Magnetization steps of spins 1 on a polyhedron of 8 quadrilaterals and 4 hexagons

All 18 sites have spin s = 1. H = Σ J Sᵢ·Sⱼ over 28 bonds:
J = 1 on the path 1–2–…–18, 1–14, 1–16, 2–7, 3–16, 4–17, 5–10, 6–9, 8–13, 9–12, 11–18, 15–18
Bound the lowest energy E(S) of each total spin. With M the total Sᶻ, which M are provably the ground state's in H − hM?

Bounds on E(S) are rounded outwards (lower ones down, upper ones up), and the largest ε is rounded up. Gaps, steps and percentages come from the printed numbers.

The polarized state has E(18) = 28×1 = 28. A magnon Σ uᵢS⁻ᵢ lowers this by ε if εuᵢ = Σⱼ J sⱼ(uᵢ − uⱼ). Here Σⱼ J sⱼ is 3 on {1…8,10…15,17,18} and 4 on {9,16}, which leads to ε(ε − 1)²(ε − 2)³(ε − 3)³(ε − 4)⁴(ε − 5)²(ε − 6)(ε² − 7ε + 4) = 0. The largest ε is the top root of ε² − 7ε + 4, just under 6.3723. With each spin split into 2s spins 1/2, magnons are bosons whose hard cores and SᶻSᶻ repulsion (J > 0) only raise the energy, so E(18 − k) ≥ 28 − 6.3723k, and ε is the saturation field.

For S = 16, split H − 6.5M into solvable pieces and their symmetry images, whose minima add up to a lower bound. S(A) sums the spins on the sites A, and a ⊗ b → c gives the sizes of two spins and of their sum. M′ is a piece's own M:
  0.625 S₁·S₂ − 1.25M′ is least at 1 ⊗ 1 → 1: 0.625×(−1) − 1.25×1 = −1.875 [16 images]
  S₂·S₇ − 2M′ is least at 1 ⊗ 1 → 1: −1 − 2×1 = −3; likewise S₄·S₅, S₁₁·S₁₈ and S₁₃·S₁₄
  0.25 S₁·S(2,14) − 0.75M′ is least at 1 ⊗ 2 → 2: 0.25×(−1) − 0.75×2 = −1.75 [8 images]
  0.375 S₉·S(6,8) − 1.125M′ is least at 1 ⊗ 2 → 2: 0.375×(−1) − 1.125×2 = −2.625 [8 images]
  0.125 S(1,3)·S(2,16) − 0.5M′ is least at 2 ⊗ 2 → 3: 0.125×0 − 0.5×3 = −1.5 [8 images]
Bonds in several pieces get their full J: 0.625 + 0.25 + 0.125 = 1 on 1–2; 2×0.375 + 2×0.125 = 1 on 1–16 (and bonds equivalent by symmetry). The pieces' fields total 2×1.25 + 2×1.125 + 0.75 + 2×0.5 = 6.5 on 1, 3, 6, 8, 10, 12, 15, 17; 2 + 2×1.25 + 2×0.75 + 0.5 = 6.5 on 2, 4, 5, 7, 11, 13, 14, 18; 4×1.125 + 4×0.5 = 6.5 on 9, 16. The sum is −16×1.875 − 4×3 − 8×1.75 − 8×2.625 − 8×1.5 = −89, so at M = S, E(S) ≥ −89 + 6.5S.

A moment bound minimizes ⟨H⟩ requiring only ⟨O†O⟩ ≥ 0 for spin polynomials O of a given degree, and that S² acts as S(S+1) in the moments used. From degree 2 it also uses two facts about a sector's lowest state: ⟨[H, Sᵢ·Sⱼ×Sₖ]⟩ = 0, and ⟨[O, [H, O]]⟩ ≥ 0 for O = Σ c Sᵢ·Sⱼ. At S = 16 the sizes are 19 (<0.1 s) and 882 (4 s) moments. Certified bounds on E(S), with the pieces retuned for each S:
S | multiplets | magnons ≥ | pieces ≥ | degree 1 ≥ | degree 2 ≥ | trial ≤
17 | 17 | 21.627 | 21.500 | −3.697 | 21.331 | 21.628
16 | 153 | 15.255 | 15.000 | −9.563 | 15.063 | 15.472
15 | 951 | 8.883 | 8.500 | −15.075 | 9.176 | 9.729
14 | 4539 | 2.510 | 2.285 | −20.234 | 3.662 | 4.309
13 | 17,595 | −3.862 | −3.429 | −25.042 | −1.484 | −0.773
12 | 57,324 | −10.234 | −9.000 | −29.500 | −6.265 | −5.519
11 | 160,548 | −16.607 | −14.500 | −33.609 | −10.684 | −9.925
10 | 392,598 | −22.979 | −20.000 | −37.369 | −14.740 | −13.988
9 | 847,382 | −29.351 | −24.000 | −40.782 | −18.433 | −17.703
8 | 1,626,322 | −35.723 | −28.000 | −43.846 | −21.762 | −21.069
7 | 2,787,966 | −42.096 | −31.500 | −46.565 | −24.725 | −24.079
6 | 4,276,350 | −48.468 | −34.500 | −48.937 | −27.319 | −26.728
5 | 5,860,206 | −54.840 | −36.667 | −50.965 | −29.540 | −29.011
4 | 7,131,024 | −61.213 | −37.000 | −52.650 | −31.388 | −30.921
3 | 7,596,144 | −67.585 | −37.000 | −53.994 | −32.858 | −32.454
2 | 6,857,307 | −73.957 | −37.000 | −54.999 | −33.952 | −33.607
1 | 4,805,595 | −80.330 | −37.000 | −55.667 | −34.672 | −34.377
0 | 1,730,787 | −86.702 | −37.000 | −56.001 | −35.024 | −34.762

Relative to the spectrum's width, about 28 + 34.762 = 62.762, the worst gaps to the trial energies are 83% for magnons (at S = 0), 12% for pieces (at S = 6), 40% for degree 1 (at S = 17) and 1.2% for degree 2 (at S = 11).

M = S is lowest wherever its trial energy − hS is below the lower bound − hS′ of every other spin S′. That proves these steps below saturation:
  M = 0 between h = 0 and −34.672 + 34.762 = 0.09
This, at M = 0, spans 1.4% of the saturation field. The table leaves M = 1, 2, 3, 4, 5, 6, 7, 8, 9, 10, 11, 12, 13, 14, 15, 16 and 17 undecided. The graph is bipartite, so Lieb–Mattis gives S = 0 at h = 0 without any numerics.